Ising model on the Shastry–Sutherland lattice, with J₁, J₂, J₄, J₅ and J₆

The infinite Shastry–Sutherland lattice has sites (1,−2), (−2,−1), (2,1), (−1,2), repeated with periods (6,0) and (0,6), with metric R² = x² + y². Each site has a spin σ = ±1, and H = Σ J σᵢσⱼ, counting each pair once, with couplings labelled by symmetry class.

class | R² | example | pairs per site
1 | 8 | (4,−1) to (2,1) | 1/2
2 | 10 | (2,1) to (−1,2) | 2
4 | 32 | (1,−2) to (5,2) | 1/2
5 | 34 | (1,−2) to (−4,1) | 2
6 | 36 | (−4,1) to (2,1) | 2

Bound the ground-state energy per site, E₀, for (J₁, J₂, J₄, J₅, J₆) = (12, 3, 11, −13, 1), (−20, 7, 7, −8, 4), (−4, −3, 1, 1, 1), (−8, 1, 1, 1, 2), (8, −6, −4, 3, 3), (3, 2, −2, −1, 1), (5, 1, −2, 1, 1) and (−8, 2, 1, 2, 2).

With spatial averages C = ⟨σᵢσⱼ⟩, the energy per site is E = (1/2)J₁C₁ + 2J₂C₂ + (1/2)J₄C₄ + 2J₅C₅ + 2J₆C₆. An inequality that holds in every state of a small cluster can be averaged over all the cluster's symmetry images. That makes it a linear constraint on these moments in any configuration, periodic or not. Below, a, b, c, … are the values on a cluster's sites, in order, and brackets give the classes of their pairs. Each step adds a constraint that the last optimum violates, and minimizes E again. The steps were picked from a wider search, with the final certificate known.

For (12, 3, 11, −13, 1), E = 6C₁ + 6C₂ + (11/2)C₄ − 26C₅ + 2C₆. Term by term, E ≥ −91/2 at the moments (C₁, C₂, C₄, C₅, C₆) = (−1, −1, −1, 1, −1).
On the triangle a (4,−1), b (−1,2), c (1,4) [bc in class 1; ab, ac in 5], ⟨(b+c−a)²⟩ = 3 + 2C₁ − 4C₅ ≥ 1, as the sum is odd, so L₁ = 1 + C₁ − 2C₅ ≥ 0. It was −2 at the last optimum; now linear programming gives E ≥ −67/2 at (1, −1, −1, 1, −1).
On the triangle a (4,−1), b (2,1), c (−1,2) [ab in 1; bc in 2; ac in 5], (b+c−a)² ≥ 1 gives L₂ = 1 − C₁ + C₂ − C₅ ≥ 0. It was −2; now E ≥ −145/6 at (−1/3, −1, −1, 1/3, −1).
On (1,−2), (−4,1), (1,4) [ab, bc in 5; ac in 6], (a−b+c)² ≥ 1 gives L₃ = 1 − 2C₅ + C₆ ≥ 0. It was −2/3; now E ≥ −137/6 at (−1/3, −1, −1, 1/3, −1/3).
On (1,−2), (2,1), (5,2) [ab, bc in 2; ac in 4], (a+b+c)² ≥ 1 gives L₄ = 1 + 2C₂ + C₄ ≥ 0. It was −2; now E ≥ −121/6 at (1/3, 0, −1, 2/3, 1/3).
The certificate is E + 121/6 = (28/3)L₁ + (10/3)L₂ + 2L₃ + (4/3)L₄ + (25/6)(1 + C₄), in which no term is negative. From above, a search of periodic cells suggests σ = −1 only where y ≡ 1, 4, 11, 14, 16, 17 mod 18 (12-site cell). Per cell 2 of 6, 12 of 24, 6 of 6, 4 of 24 and 8 of 24 pairs are antiparallel, which matches the optimum, so E₀ = −121/6.
Relative to the ordering energy (a uniformly random configuration’s energy minus this one’s), 121/6, the gap went 126%, 66%, 20%, 13%, 0, and dropping one constraint reopens it to 76% (L₁), 17% (L₂), 13% (L₃) or 13% (L₄). For general couplings the multipliers are (J₁ − 4J₅ − 8J₆)/6 on L₁, (−J₁ − 2J₅ − 4J₆)/3 on L₂, 2J₆ on L₃, (J₁ + 6J₂ + 2J₅ + 4J₆)/6 on L₄ and (3J₄ − J₁ − 6J₂ − 2J₅ − 4J₆)/6 on (1 + C₄). Varying J₆ alone, the proof holds for 0 ≤ J₆ ≤ 7/2. Above 7/2 the structure is beaten by σ = −1 only where 3x + y ≡ 1, 11 mod 12 (8-site cell), with moments (−1, 0, −1, 0, −1).

For (−20, 7, 7, −8, 4), E = −10C₁ + 14C₂ + (7/2)C₄ − 16C₅ + 8C₆. With L₁ to L₄, E ≥ −43/2 at (1, 0, −1, 0, −1).
On a (−2,−1), b (−4,1), c (2,1), d (2,−5) [ab in 1; da in 4; bc, cd in 6], one of a = b, b ≠ c, c ≠ d, d ≠ a must fail. Their failure rates obey (1 − C₁)/2 + 2(1 + C₆)/2 + (1 + C₄)/2 ≥ 1, or L₅ = 2 − C₁ + C₄ + 2C₆ ≥ 0. It was −2; now E ≥ −39/2 at (1/3, −2/3, 1/3, 0, −1).
On (1,−2), (2,1), (1,4) [ab, bc in 2; ac in 6], (a+b+c)² ≥ 1 gives L₆ = 1 + 2C₂ + C₆ ≥ 0. It was −4/3; now E ≥ −73/4 at (1/2, −1/4, −1/2, 1/4, −1/2).
The certificate is E + 73/4 = (67/8)L₂ + (61/16)L₃ + (15/8)L₄ + (13/8)L₅ + (15/16)L₆. Take σ = −1 only where 2x + y ≡ 0, 5, 7, 11, 13, 18 mod 24 (16-site cell). Per cell 2 of 8, 20 of 32, 6 of 8, 12 of 32 and 24 of 32 pairs are antiparallel, which matches the optimum, so E₀ = −73/4.
Relative to the ordering energy, 73/4, the gap went 18%, 6.8%, 0, and dropping one constraint reopens it to 56% (L₂), 17% (L₃), 6.8% (L₄), 18% (L₅) or 6.8% (L₆). The simpler choice of σ = −1 only where y ≡ 1, 4, 8, 11 mod 12 (8-site cell) has moments (0, −1/2, 0, 1/2, 0), so the certificate's nonzero term is L₅ = 2, and it lies (13/8)·2 = 13/4 above the lower bound.

For (−4, −3, 1, 1, 1), E = −2C₁ − 6C₂ + (1/2)C₄ + 2C₅ + 2C₆. With L₁ to L₆, E ≥ −23/2 at (1, 1, 1, −1, −1).
On the sites of L₂, (a−b+c)² ≥ 1 gives L₇ = 1 − C₁ − C₂ + C₅ ≥ 0. It was −2; now E ≥ −17/2 at (−1, 1, −1, −1, −1).
On the sites of L₆, (a−b+c)² ≥ 1 gives L₈ = 1 − 2C₂ + C₆ ≥ 0. It was −2; now E ≥ −9/2 at (1, 1, −1, 1, 1).
On the sites of L₄, (a−b+c)² ≥ 1 gives L₉ = 1 − 2C₂ + C₄ ≥ 0. It was −2; now E ≥ −61/14 at (−1/7, 1/7, −5/7, −1, −5/7).
On the sites of L₃, (a+b+c)² ≥ 1 gives L₁₀ = 1 + 2C₅ + C₆ ≥ 0. It was −12/7; now E ≥ −17/4 at (1/2, 1/4, −1/2, −1/4, −1/2).
The certificate is E + 17/4 = (1/8)L₅ + (15/8)L₇ + (27/16)L₈ + (3/8)L₉ + (1/16)L₁₀. Take σ = −1 only where 2x + y ≡ 0, 1, 5, 6, 7, 23 mod 24 (16-site cell). Per cell 2 of 8, 12 of 32, 6 of 8, 20 of 32 and 24 of 32 pairs are antiparallel, which matches the optimum, so E₀ = −17/4.
Relative to the ordering energy, 17/4, the gap went 171%, 100%, 5.9%, 2.5%, 0, and dropping one constraint reopens it to 5.9% (L₅), 76% (L₇), 76% (L₈), 5.9% (L₉) or 2.5% (L₁₀). As C₄ = −1/2 + (1/4)L₅ − (1/4)L₇ − (5/8)L₈ + (3/4)L₉ + (1/8)L₁₀, any configuration within ε of E₀ has −1/2 − (10/27)ε ≤ C₄ ≤ −1/2 + 2ε.

For (−8, 1, 1, 1, 2), E = −4C₁ + 2C₂ + (1/2)C₄ + 2C₅ + 4C₆. With L₁ to L₁₀, E ≥ −15/2 at (1, 0, 1, 0, −1).
The certificate is E + 15/2 = (1/2)L₅ + L₆ + L₁₀ + (7/2)(1 − C₁) + (1 + C₆). Take σ = −1 only where x + y ≡ 1 mod 4 (8-site cell). Per cell 0 of 4, 8 of 16, 0 of 4, 8 of 16 and 16 of 16 pairs are antiparallel, which matches the optimum, so E₀ = −15/2.
Relative to the ordering energy, 15/2, dropping one constraint reopens the gap to 13% (L₅). Dropping just L₆ or L₁₀ costs nothing. For general couplings the multipliers are J₄/2 on L₅, J₂ on L₆, J₅ on L₁₀, (−J₁ − J₄)/2 on (1 − C₁) and 2J₆ − J₂ − J₄ − J₅ on (1 + C₆). Varying J₄ alone, the proof holds for 0 ≤ J₄ ≤ 2.

For (8, −6, −4, 3, 3), E = 4C₁ − 12C₂ − 2C₄ + 6C₅ + 6C₆. With L₁ to L₁₀, E ≥ −18 at (−1, 1, 1, −1, 1).
On the sites of L₁, (a+b+c)² ≥ 1 gives L₁₁ = 1 + C₁ + 2C₅ ≥ 0. It was −2; now E ≥ −12 at (−1, 1, 1, 0, 1).
On (2,1), (−1,2), (1,4) [bc in 1; ab, ac in 2], (b+c−a)² ≥ 1 gives L₁₂ = 1 + C₁ − 2C₂ ≥ 0. It was −2, but (−1, 0, 1, 0, −1) still reaches −12.
On a (−2,−1), b (2,−5), c (2,1), d (−4,1) [da in 1; ab in 4; bc, cd in 6], one of a = b, b ≠ c, c ≠ d, d ≠ a must fail. Their failure rates obey (1 − C₄)/2 + 2(1 + C₆)/2 + (1 + C₁)/2 ≥ 1, or L₁₃ = 2 + C₁ − C₄ + 2C₆ ≥ 0. It was −2; now E ≥ −34/3 at (−1/3, 1/3, 1, −1/3, −1/3).
On (1,−2), (−1,2), (5,2) [ab in a further class 3, with R² = 20; ac in 4; bc in 6], (b+c−a)² ≥ 1 gives 1 − C₄ + C₆ − C₃ ≥ 0. On a (1,−2), b (−2,−1), c (2,1), d (−1,2), e (1,4) [de in 1; ab, ac, bd, cd, ce in 2; ad, bc in 3; be in 5; ae in 6], ⟨(a−b−c+d+e)²⟩ = 5 + 2C₁ − 10C₂ − 2C₅ + 2C₆ + 4C₃ ≥ 1, so 2 + C₁ − 5C₂ − C₅ + C₆ + 2C₃ ≥ 0. Adding these two with weights 2 and 1 cancels C₃ and leaves L₁₄ = 4 + C₁ − 5C₂ − 2C₄ − C₅ + 3C₆ ≥ 0. It was −2/3; now E ≥ −11 at (0, 1/2, 1, −1/2, 0).
The certificate is E + 11 = (9/2)L₈ + (13/4)L₁₁ + (1/4)L₁₂ + (1/2)L₁₄ + (1 − C₄). Take σ = −1 only where 3x + y ≡ 1, 3 mod 8 (16-site cell). Per cell 4 of 8, 8 of 32, 0 of 8, 24 of 32 and 16 of 32 pairs are antiparallel, which matches the optimum, so E₀ = −11.
Relative to the ordering energy, 11, the gap went 64%, 9.1%, 9.1%, 3.0%, 0, and dropping one constraint reopens it to 3.0% (L₁₂) or 3.0% (L₁₄). Dropping just L₈ or L₁₁ costs nothing. As C₂ = 1/2 − (3/4)L₈ + (1/8)L₁₁ − (3/8)L₁₂ + (1/4)L₁₄ − (1/2)(1 − C₄), any configuration within ε of E₀ has 1/2 − (3/2)ε ≤ C₂ ≤ 1/2 + (1/2)ε.

For (3, 2, −2, −1, 1), E = (3/2)C₁ + 4C₂ − C₄ − 2C₅ + 2C₆. With L₁ to L₁₄, E ≥ −9/2 at (−1, −1, 1, 0, 1).
On (−4,1), (2,1), (1,4) [bc in 2; ac in 5; ab in 6], (b+c−a)² ≥ 1 gives L₁₅ = 1 + C₂ − C₅ − C₆ ≥ 0. It was −1, but (−1, −2/3, 1, 0, 1/3) still reaches −9/2.
On the sites of L₁₂, (a+b+c)² ≥ 1 gives L₁₆ = 1 + C₁ + 2C₂ ≥ 0. It was −4/3; now E ≥ −25/6 at (−1/3, −1/3, 1, 1/3, −1/3).
On (1,−2), (−1,2), (5,2) [ab in 3; ac in 4; bc in 6], (b+c−a)² ≥ 1 gives 1 − C₄ + C₆ − C₃ ≥ 0. On a (1,−2), b (−2,−1), c (2,1), d (−1,2), e (1,4) [de in 1; ab, ac, bd, cd, ce in 2; ad, bc in 3; be in 5; ae in 6], ⟨(a+b+c+d+e)²⟩ = 5 + 2C₁ + 10C₂ + 2C₅ + 2C₆ + 4C₃ ≥ 1, so 2 + C₁ + 5C₂ + C₅ + C₆ + 2C₃ ≥ 0. Adding these two with weights 2 and 1 cancels C₃ and leaves L₁₇ = 4 + C₁ + 5C₂ − 2C₄ + C₅ + 3C₆ ≥ 0. It was −2/3; now E ≥ −4 at (0, −1/2, 1, 1/2, 0).
The certificate is E + 4 = (9/8)L₁ + (5/4)L₆ + (1/8)L₁₆ + (1/4)L₁₇ + (1/2)(1 − C₄). Take σ = −1 only where x − y ≡ 1, 3 mod 8 (16-site cell). Per cell 4 of 8, 24 of 32, 0 of 8, 8 of 32 and 16 of 32 pairs are antiparallel, which matches the optimum, so E₀ = −4.
Relative to the ordering energy, 4, the gap went 13%, 13%, 4.2%, 0, and dropping one constraint reopens it to 4.2% (L₁₇). Dropping just L₁, L₆ or L₁₆ costs nothing. The simpler choice of σ = −1 only where y ≡ 1, 4, 8, 11 mod 12 (8-site cell) has moments (0, −1/2, 0, 1/2, 0), so the certificate's nonzero terms are L₁₇ = 2 and 1 − C₄ = 1, and it lies (1/4)·2 + (1/2)·1 = 1 above the lower bound.

For (5, 1, −2, 1, 1), E = (5/2)C₁ + 2C₂ − C₄ + 2C₅ + 2C₆. With L₁ to L₁₇, E ≥ −37/10 at (−3/5, −1/5, 1/5, −1/5, −3/5).
On (1,−2), (−1,2), (5,2) [ab in 3; ac in 4; bc in 6], (b+c−a)² ≥ 1 gives 1 − C₄ + C₆ − C₃ ≥ 0. On a (1,−2), b (4,−1), c (2,1), d (−1,2), e (1,4) [bc, de in 1; ab, ac, cd, ce in 2; ad in 3; bd, be in 5; ae in 6], ⟨(a+b+c+d+e)²⟩ = 5 + 4C₁ + 8C₂ + 4C₅ + 2C₆ + 2C₃ ≥ 1, so 2 + 2C₁ + 4C₂ + 2C₅ + C₆ + C₃ ≥ 0. Adding these two cancels C₃ and leaves L₁₈ = 3 + 2C₁ + 4C₂ − C₄ + 2C₅ + 2C₆ ≥ 0. It was −4/5; now E ≥ −7/2 at (−1, 0, 1, 0, 0).
The certificate is E + 7/2 = (1/2)L₁₁ + (1/2)L₁₃ + (1/2)L₁₈ + (1/2)(1 + C₁). Take σ = −1 only where 3x + y ≡ 1, 11 mod 12 (8-site cell). Per cell 4 of 4, 8 of 16, 4 of 4, 8 of 16 and 16 of 16 pairs are antiparallel, and the moments are (−1, 0, −1, 0, −1), so E₀ = −7/2.
Relative to the ordering energy, 7/2, the gap went 5.7%, 0, and dropping one constraint reopens it to 4.1% (L₁₁), 3.6% (L₁₃) or 5.7% (L₁₈). The simpler choice of σ = −1 only where x ≡ 1 mod 2 (4-site cell) has moments (1, −1, 1, −1, 1), so the certificate's nonzero terms are L₁₃ = 4 and 1 + C₁ = 2, and it lies (1/2)·4 + (1/2)·2 = 3 above the lower bound.

For (−8, 2, 1, 2, 2), E = −4C₁ + 4C₂ + (1/2)C₄ + 4C₅ + 4C₆. With L₁ to L₁₈, E ≥ −49/6 at (1, −1/3, −1/3, −1/3, −1/3).
On a (1,−2), b (−2,−1), c (4,−1), d (2,1), e (5,2), f (1,4), g (−2,5), add these lines, whose means follow the arrows:
  −2cd → −2C₁
  2(ab + ad + df + fg) → 8C₂
  2dg + ae → 3C₄
  2bf → 2C₅
  2(af + bc + bg) → 6C₆
  ag − eg → 0, in a further class 7, with R² = 58
Over 2⁷ states the least sum is −7, so L₁₉ = 7 − 2C₁ + 8C₂ + 3C₄ + 2C₅ + 6C₆ ≥ 0. It was −4/3; now E ≥ −8 at (1, −1/2, 0, −1/2, 0).
The certificate is E + 8 = (1/8)L₄ + (11/8)L₆ + (15/8)L₁₀ + (1/8)L₁₉ + (15/4)(1 − C₁). Take σ = −1 only where x − y ≡ 1, 5, 7, 11, 15, 21 mod 24 (16-site cell). Per cell 0 of 8, 24 of 32, 4 of 8, 24 of 32 and 16 of 32 pairs are antiparallel, which matches the optimum, so E₀ = −8.
Relative to the ordering energy, 8, the gap went 2.1%, 0, and dropping one constraint reopens it to 2.1% (L₄) or 2.1% (L₁₉). Dropping just L₆ or L₁₀ costs nothing. For general couplings the multipliers are (6J₂ + J₄ + 6J₅ − 12J₆)/8 on L₄, (10J₂ − 5J₄ + 2J₅ − 4J₆)/8 on L₆, (2J₂ − J₄ + 10J₅ − 4J₆)/8 on L₁₀, (J₄ + 4J₆ − 2J₂ − 2J₅)/8 on L₁₉ and (2J₂ + 2J₅ − 2J₁ − J₄ − 4J₆)/4 on (1 − C₁). Varying J₂ alone, the proof holds for 11/6 ≤ J₂ ≤ 5/2. Above 5/2 the structure is beaten by σ = −1 only where x ≡ 1 mod 2 (4-site cell), with moments (1, −1, 1, −1, 1).

The searches whose results were kept took 0.8 s.